Handy–Bessis bounds for the well 0.1 exp(3x) + 10 exp(x) + exp(−2x)

A particle on the whole line has H = ½p² + V, with V = 0.1 exp(3x) + 10 exp(x) + exp(−2x) and ħ = m = 1. Bound the lowest level, E₀.

Bounds, including derived ones, are rounded outwards (lower ones down, upper ones up). Widths and widening factors come from the printed numbers.

In z = eˣ the potential is 0.1z³ + 10z + z⁻², and a prime is d/dx = z d/dz. The lowest state has no node, so μₜ = ∫zᵗψ dx are the moments of a positive measure. For a test function h, (H − E)h = R with
  R = −0.5h″ + (0.1z³ + 10z + z⁻² − E)h.
At E = E₀, ∫Rψ dx = 0. Taking h = zᵗ for any integer t gives
  0.1μₜ₊₃ + 10μₜ₊₁ − [0.5t² + E]μₜ + μₜ₋₂ = 0
With μ₀ = 1, in terms of E, μ₁, μ₋₁, μ₂ and μ₋₂,
  μ₃ = 10E − 100μ₁ − 10μ₋₂
  μ₋₃ = −10 + 0.5μ₋₁ + Eμ₋₁ − 0.1μ₂
  μ₄ = 5μ₁ + 10Eμ₁ − 10μ₋₁ − 100μ₂
  μ₋₄ = −0.1μ₁ − 10μ₋₁ + 2μ₋₂ + Eμ₋₂

Their Hankel matrix must be positive, also when weighted by z. Where that fails, some h has R > 0, which the integral above forbids at E₀. At E = 9.6,
  h = 100z² − 300z + 310 − 70z⁻¹ + z⁻³
  h″ = 400z² − 300z − 70z⁻¹ + 9z⁻³
  R = 10z⁵ − 30z⁴ + 1031z³ − 4167z² + 6130z − 3575.9 + 407z⁻¹ + 320z⁻² − 84.1z⁻³ + z⁻⁵
R is positive for z > 0, with minimum 12 at z ≈ 0.616. As h > 0 too, the local energy E + R/h exceeds E, and E₀ > 9.6 (Barta).
At E = 9.7,
  h = 10000z³ − 20000z² + 19000 + 10000z⁻¹ − 7000z⁻² + 1000z⁻³ + z⁻⁴
  h″ = 90000z³ − 80000z² + 10000z⁻¹ − 28000z⁻² + 9000z⁻³ + 16z⁻⁴
  R = 1000z⁶ − 2000z⁵ + 100000z⁴ − 340100z³ + 235000z² + 199300z − 104200 − 171999.9z⁻¹ + 110900z⁻² − 4190z⁻³ − 7017.7z⁻⁴ + 1000z⁻⁵ + z⁻⁶
R is positive for z > 0, with minimum 92 at z ≈ 0.598. Also h > 0, so E₀ > 9.7.
At E = 13,
  h = 500z³ − 3000z² + 6900z − 6660 + 2380z⁻¹ − 330z⁻² + 10z⁻³ + z⁻⁴
  h″ = 4500z³ − 12000z² + 6900z + 2380z⁻¹ − 1320z⁻² + 90z⁻³ + 16z⁻⁴
  R = 50z⁶ − 300z⁵ + 5690z⁴ − 39416z³ + 114238z² − 159283z + 107381 − 28529.9z⁻¹ − 1610z⁻² + 2215z⁻³ − 351z⁻⁴ + 10z⁻⁵ + z⁻⁶
R is positive for z > 0, with minimum 31 at z ≈ 0.320. Here h changes sign at z ≈ 0.260 and 1.34. Kept only where h < 0, so that hR < 0, the test function is a trial state of energy below E, so E₀ < 13.
The table has the best bounds found as more moments are used, each with an exactly checked h. Diagonalization guides the search for E. The interval's width is relative to the first excitation energy, E₁ − E₀ ≈ 4.41.

moments | matrix size | E₀ | width | seconds
z⁻³ to z³ | 4 | ≥ 8.7 | — | 0.02
z⁻⁴ to z⁴ | 5 | ≥ 9.0 | — | 0.02
z⁻⁵ to z⁵ | 6 | ≥ 10.0 | — | 0.03
z⁻⁶ to z⁶ | 7 | [10.0, 12.3] | 0.52 | 0.03
z⁻⁷ to z⁷ | 8 | [10.61, 12.3] | 0.38 | 0.04
z⁻⁸ to z⁸ | 9 | [10.61, 11.21] | 0.14 | 0.05
z⁻¹⁰ to z¹⁰ | 11 | [10.85, 11.02] | 0.039 | 0.08
z⁻¹² to z¹² | 13 | [10.934, 10.973] | 0.0088 | 0.1
z⁻¹⁴ to z¹⁴ | 15 | [10.954, 10.9627] | 0.0020 | 0.2
z⁻¹⁶ to z¹⁶ | 17 | [10.9589, 10.9607] | 4.1×10⁻⁴ | 0.3

With moments from z⁻¹⁰ to z¹⁰: leaving out the matrix weighted by z widens the interval to [10.63, 11.9], by a factor of 7.5.

Let E* be the lowest level for V = 0.1 exp(3x) + 5 exp(x) + exp(−2x). With test functions h,
  R = −0.5h″ + (0.1z³ + 5z + z⁻² − E)h
  0.1μₜ₊₃ + 5μₜ₊₁ − [0.5t² + E]μₜ + μₜ₋₂ = 0
  μ₃ = 10E − 50μ₁ − 10μ₋₂
  μ₋₃ = −5 + 0.5μ₋₁ + Eμ₋₁ − 0.1μ₂
  μ₄ = 5μ₁ + 10Eμ₁ − 10μ₋₁ − 50μ₂
At E = 6.3,
  h = 60z² − 260z + 406 − 130z⁻¹ + 10z⁻² + z⁻³
  h″ = 240z² − 260z − 130z⁻¹ + 40z⁻² + 9z⁻³
  R = 6z⁵ − 26z⁴ + 340.6z³ − 1811z² + 3799z − 3147.7 + 674z⁻¹ + 328z⁻² − 140.8z⁻³ + 10z⁻⁴ + z⁻⁵
R is positive for z > 0, with minimum 3.6 at z ≈ 0.744. Also h > 0, so E* > 6.3.
At E = 9,
  h = 200z³ − 1700z² + 5400z − 6870 + 3050z⁻¹ − 540z⁻² + 30z⁻³ + z⁻⁴
  h″ = 1800z³ − 6800z² + 5400z + 3050z⁻¹ − 2160z⁻² + 270z⁻³ + 16z⁻⁴
  R = 20z⁶ − 170z⁵ + 1540z⁴ − 11887z³ + 46005z² − 85504z + 75383 − 26274.9z⁻¹ − 780z⁻² + 2650z⁻³ − 557z⁻⁴ + 30z⁻⁵ + z⁻⁶
R is positive for z > 0, with minimum 42 at z ≈ 1.40. Here h changes sign at z ≈ 0.302 and 1.71, so E* < 9.
Moments from z⁻¹⁶ to z¹⁶ put E* in [7.3314, 7.3331], and E* − E₀ in [−3.6293, −3.6258].